Choosing moments to bound the energy of a 12-site piece of the triangular lattice in the extended Hubbard model

The sites, with one orbital each, lie on a triangular grid:

         1
   2   3   4   5
 6   7       8   9  10
                  11  12

The 18 nearest-neighbour bonds are 2–3–4–5, 6–7, 8–9–10–11–12, 1–3, 1–4, 2–6, 2–7, 3–7, 4–8, 5–8, 5–9, 9–11 and 10–12. The Hamiltonian is H = −t Σ hᵢⱼ + U Σ nᵢ↑nᵢ↓ + V Σ (nᵢ − 1)(nⱼ − 1), where hᵢⱼ = Σσ (c†ᵢσ cⱼσ + h.c.) hops along a bond. Here t = −1, U = 6 and V = 1.5 on the bonds, so energies are in units of |t|.

E₀ is the lowest energy of this finite lattice model with eight electrons. Which of 11 families of constraints raise a lower bound on it most cheaply?

Bounds are rounded outwards (lower ones down, upper ones up), and in the table of candidates, shares between 1.5% and 2% are rounded down. Unless stated otherwise, gaps and percentages come from the printed numbers.

The one-electron levels are −2.143, −1.792, −1.291, −1 (three times), −0.579, −0.282, 1.097, 2.066, 2.741 and 3.182, so eight free electrons leave an open shell, with two in the three orbitals at −1, at a total of −12.45. With the interaction, the best determinant found, which breaks spin symmetry with |n↑ − n↓| up to 0.72, gives E₀ ≤ −8.448, and a Lanczos vector of spin 0 over 245,025 determinants gives E₀ ≤ −8.905. Their difference, 0.457, serves as the correlation energy.

A ground state makes the matrix ⟨A†B⟩ positive semidefinite for A, B in any list of operators, and has ⟨A†(Σnᵢ − 8)⟩ = 0, so the least ⟨H⟩ under these conditions is a lower bound. The first list has 1, cᵢσ, nᵢ, nᵢ↑nᵢ↓, cᵢ↑cᵢ↓, the spins Sᵢ and their adjoints. Averaging over spin rotations and the eight permutations of the sites that preserve H leaves 288 unknown moments, and the bound is −12.934. No state has the optimal moments found. They make site 4 empty, single and double with probabilities p₀ = 0.042, p₁ = 0.958 and p₂ = 0.000, for which Cauchy–Schwarz limits √(⟨h₁₄⟩² + ⟨h₃₄⟩² + ⟨h₄₅⟩² + ⟨h₄₈⟩²) to √(8p₁)(√p₀ + √p₂) = 0.57, yet they have √(0.872² + 0.578² + 0.950² + 0.950²) = 1.70.

At site 2 the equations of motion are
  [c₂↑, H] = c₃↑ + c₆↑ + c₇↑ + 6n₂↓c₂↑ + φc₂↑,
  [n₂↓c₂↑, H] = 6n₂↓c₂↑ + φn₂↓c₂↑ + (n₂↓c₃↑ − S⁻₂c₃↓ + c†₃↓c₂↑c₂↓) + (n₂↓c₆↑ − S⁻₂c₆↓ + c†₆↓c₂↑c₂↓) + (n₂↓c₇↑ − S⁻₂c₇↓ + c†₇↓c₂↑c₂↓),
where φ = 1.5(n₃ − 1) + 1.5(n₆ − 1) + 1.5(n₇ − 1) is the potential of the other sites.
They suggest some of these 11 candidates, each taken together with adjoints, spin-rotated images and i ↔ j:
- Hubbard operators: nᵢ↓cᵢ↑ on the 12 sites
- spin-flip hops: c†ᵢ↑cⱼ↓ on the 18 bonds
- triplet pairs: cᵢ↑cⱼ↑ on the 18 bonds
- spin-dressed electrons: Sᶻᵢcⱼ↑ + S⁻ᵢcⱼ↓ on the 18 bonds
- pair-dressed holes: c†ⱼ↓cᵢ↑cᵢ↓ on the 18 bonds
- electron triples: cᵢ↑cᵢ↓cⱼ↑ on the 18 bonds
- spin-dressed Hubbard operators: Sᶻᵢ(nⱼ↓ − ½)cⱼ↑ + S⁻ᵢ(nⱼ↑ − ½)cⱼ↓ on the 18 bonds
- distant spin dressings: Sᶻᵢcₖ↑ + S⁻ᵢcₖ↓ on the 15 pairs i, k two bonds apart
- distant pairs: cᵢσ cₖσ′ on the 15 pairs i, k two bonds apart
- three-site operators: the spin-½ parts of c†cc, one factor per site, on the 25 connected triples
- two-site density matrices: ρ ⪰ 0 on the 18 bonds

Each round tries every candidate left. The table gives the share of the remaining gap that it closes, and in brackets the moments that it adds. Of those that close at least 2% and a third of the round's largest share, the best per added moment is kept. A row ends when its family is kept, and too large means over 3500 moments. Nothing tried in round 6 reaches 2%, so we stop there. Figures for sets whose bounds aren't printed use unrounded values.

candidate | round 1 | round 2 | round 3 | round 4 | round 5 | round 6
Hubbard operators | 19% (114) | 27% (81)
spin-flip hops | 0% (240) | 1.8% (219) | 0.4% (219) | 0% (188) | 0% (188) | 0% (166)
triplet pairs | 0% (51) | 1% (51) | 0.2% (51) | 0% (51) | 0% (51) | 0% (51)
spin-dressed electrons | 0% (421) | 9% (388) | 20% (526)
pair-dressed holes | 9% (392) | 9% (371) | 3% (533) | 3% (831) | 2% (1176) | too large
electron triples | 0.1% (321) | <0.1% (297) | 0% (297) | 0.3% (274) | 0.2% (274) | 0.1% (274)
spin-dressed Hubbard operators | 0% (453) | 4% (420) | 9% (526) | 9% (808)
distant spin dressings | 0% (289) | <0.1% (289) | 1% (389) | 3% (667) | 3% (967)
distant pairs | 0% (156) | 0.1% (156) | <0.1% (140) | <0.1% (140) | 0.1% (140) | 0% (126)
three-site operators | 0% (2742) | 1% (2742) | too large | too large | too large | too large
two-site density matrices | 19% (33)

round | added | moments | largest block | seconds for the kept set | E₀ ≥ | gap/correlation energy
1 | two-site density matrices | 321 | 18 | 0.2 | −12.174 | 715%
2 | Hubbard operators | 402 | 18 | 0.2 | −11.278 | 519%
3 | spin-dressed electrons | 928 | 39 | 0.7 | −10.801 | 415%
4 | spin-dressed Hubbard operators | 1736 | 60 | 2.9 | −10.639 | 379%
5 | distant spin dressings | 2703 | 76 | 8.3 | −10.584 | 367%

The spin-dressed electrons work together with the two-site density matrices: they raise the bound by under 0.001 in round 1, but by 0.301 in round 2. Leaving one family out of the final set multiplies its gap by 1.33 (two-site density matrices), 1.72 (Hubbard operators), 1.27 (spin-dressed electrons), 1.10 (spin-dressed Hubbard operators) and 1.03 (distant spin dressings).

Here are some uncertified moments of the optima found, beside the symmetry-averaged trial state's. Spin correlations are left out where the energy needn't fix them yet.

moment | round 1 | round 2 | round 5 | trial state
⟨n₁⟩ | 0.506 | 0.506 | 0.558 | 0.455
⟨n₂⟩ | 0.723 | 0.726 | 0.723 | 0.762
⟨n₃⟩ | 0.711 | 0.726 | 0.735 | 0.767
⟨n₄⟩ | 0.859 | 0.805 | 0.791 | 0.760
⟨n₅⟩ | 0.609 | 0.682 | 0.672 | 0.681
⟨n₁↑n₁↓⟩ | 0.0002 | 0.002 | 0.005 | 0.002
⟨n₂↑n₂↓⟩ | 0.002 | 0.006 | 0.023 | 0.019
⟨n₃↑n₃↓⟩ | 0.021 | 0.061 | 0.071 | 0.042
⟨n₄↑n₄↓⟩ | 0.028 | 0.084 | 0.095 | 0.022
⟨n₅↑n₅↓⟩ | 0.001 | 0.007 | 0.016 | 0.013
⟨h₁₃⟩ | −0.523 | −0.559 | −0.613 | −0.703
⟨h₁₄⟩ | −0.861 | −0.802 | −0.759 | −0.618
⟨h₂₃⟩ | −0.899 | −0.810 | −0.739 | −0.624
⟨h₂₆⟩ | −0.772 | −0.684 | −0.659 | −0.670
⟨h₂₇⟩ | −0.266 | −0.355 | −0.437 | −0.477
⟨S₁·S₃⟩ | – | – | −0.001 | 0.015
⟨S₁·S₄⟩ | – | – | −0.031 | 0.040
⟨S₂·S₃⟩ | – | – | −0.127 | −0.190
⟨S₂·S₆⟩ | – | – | −0.013 | 0.025

The mean occupations per one-electron orbital, each rounded on its own, are:

level | round 1 | round 2 | round 5 | trial state
−2.143 | 1.992 | 1.846 | 1.842 | 1.633
−1.792 | 1.979 | 1.735 | 1.718 | 1.597
−1.291 | 1.746 | 1.460 | 1.328 | 1.011
−1.000 | 0.746 | 0.892 | 0.899 | 1.000
−0.579 | 0.022 | 0.251 | 0.239 | 0.335
−0.282 | 0.019 | 0.028 | 0.096 | 0.269
1.097 | 0.004 | 0.001 | 0.030 | 0.038
2.066 | 0.001 | 0.001 | 0.025 | 0.055
2.741 | 0.0001 | 0.001 | 0.015 | 0.037
3.182 | 0.001 | 0.001 | 0.009 | 0.025

With the multipliers checked in interval arithmetic, the families kept give −10.584 ≤ E₀ ≤ −8.905. For other values of V, here is the bracket with the first list and Hubbard operators, and the share of it that one more family closes. Families that would need 1800 moments or more in the original model are left out.

V | 0 | 0.75 | 3 | 6
E₀ ≤ | −9.676 | −9.224 | −10.025 | −27.478
E₀ ≥ | −11.184 | −11.604 | −15.263 | −35.053
spin-flip hops | 0% | 0% | 0% | 5%
triplet pairs | 0% | 0% | 0% | 10%
spin-dressed electrons | 70% | 44% | 6% | 6%
pair-dressed holes | 10% | 14% | 5% | 12%
electron triples | 0% | 9% | 9% | 60%
spin-dressed Hubbard operators | 43% | 26% | 2% | 3%
distant spin dressings | 13% | 6% | 2% | 1%
distant pairs | 0% | 0% | 0% | 1%
two-site density matrices | 18% | 26% | 23% | 68%